The ground-state spin of spins 1/2 on a cuboctahedron

All 12 sites have spin s = 1/2. H = Σ J Sᵢ·Sⱼ over 24 bonds:
J = 1 on the path 1–2–…–12, 1–3, 1–6, 1–7, 2–8, 2–9, 3–5, 4–9, 4–10, 5–11, 6–11, 7–12, 8–12, 10–12
Without diagonalizing, which total spin from 0 to 6 has the least energy E(S)? M is the total Sᶻ.

Bounds are rounded outwards (lower ones down, upper ones up). Differences and the percentage come from the printed bounds.

Lieb–Mattis fails on the loop 1–2–3–1, with its 3 antiferromagnetic bonds. A best collinear state turns 2, 5, 7, 10 down and frustrates 1–3, 1–6, 3–4, 4–9, 6–11, 8–9, 8–12, 11–12, for an energy −6 + 2×2 = −2 and |M| = 2. Others tie with it at |M| = 0 and 1.

S(A) sums the spins on the sites A, and a ⊗ b → c gives the sizes of two spins and of their sum. In a coupled state Sᵢ acts as gᵢS(A) (projection theorem), with g = 1 at first. Joining A to B adds the energy K times the product S(A)·S(B), where K = Σ J gᵢgⱼ over the bonds between them:
  Align S(4,11) to 1: g = 1/2.
  Align S(5,10) to 1: g = 1/2.
  S₇ with S₁₂, 1/2 ⊗ 1/2 → 0: product (0 − 0.75 − 0.75)/2 = −0.75, K = 1, energy −0.75.
  S₁ with S₆, 1/2 ⊗ 1/2 → 0: product (0 − 0.75 − 0.75)/2 = −0.75, K = 1, energy −0.75.
  S₂ with S₃, 1/2 ⊗ 1/2 → 0: product (0 − 0.75 − 0.75)/2 = −0.75, K = 1, energy −0.75.
  S₈ with S₉, 1/2 ⊗ 1/2 → 0: product (0 − 0.75 − 0.75)/2 = −0.75, K = 1, energy −0.75.
  S(4,11) with S(5,10), 1 ⊗ 1 → 0: product (0 − 2 − 2)/2 = −2, K = 4×1×(1/2)×(1/2) = 1, energy −2.
So min E ≤ −4×0.75 − 2 = −5, with S = 0. A matrix-product state certifies E(0) ≤ −5.4448. Any sector with a lower bound above that is out.

Split H − 3M into solvable pieces and their symmetry images, whose minima add up to a lower bound. M′ is a piece's own M:
  0.5 S(1,2,3)² − 1.5M′ is least at spin 1/2: 0.5×0.75 − 1.5×(1/2) = −0.375 [8 images]
The pieces' fields total 2×1.5 = 3 on every site. Subtract the squares' s(s+1) terms, 9. The sum is −8×0.375 − 9 = −12, so at M = S, E(S) ≥ −12 + 3S. That reaches −5.4448 at S ≈ 2.19, and excludes S ≥ 3.

A moment bound minimizes ⟨H⟩ requiring only ⟨O†O⟩ ≥ 0 for spin polynomials O of a given degree (at degree 3, scalars and vectors on connected sites), and that S² acts as S(S+1) in the moments used. Optimality adds two facts about a sector's lowest state: ⟨[H, Sᵢ·Sⱼ×Sₖ]⟩ = 0, and ⟨[O, [H, O]]⟩ ≥ 0 for O = Σ c Sᵢ·Sⱼ. Certified bounds on E(S) (costs are for S = 0), with a dash where one wasn't run:
S | multiplets | degree 1 (4 moments, <0.1 s) ≥ | degree 2 (51, <0.1 s) ≥ | + optimality (51, 0.1 s) ≥ | + degree 3 (256, 0.5 s) ≥ | trial ≤
0 | 132 | −9.0001 | −5.8439 | −5.8157 | −5.5688 | −5.4448
1 | 297 | −8.5001 | −5.6040 | −5.5304 | −5.2939 | −5.0622
2 | 275 | −7.5001 | −4.7027 | – | – | –
The spins not listed are already excluded.

Degree 1 removes none; degree 2 removes S = 2; optimality removes none; degree 3 removes S = 1. E(0) is enclosed to 0.124 (2.3% of 5.4448). So the ground state has S = 0. The lowest level of another spin lies between −5.2939 + 5.4448 = 0.1509 and −5.0622 + 5.5688 = 0.5066 higher. In H − hM, no higher spin crosses before h = 0.1509.

Uncertified, symmetrized ⟨Sᵢ·Sⱼ⟩ at S = 0 in the last relaxation (trial state in brackets), for one bond of each symmetry class: −0.23 (−0.23) on 1–2.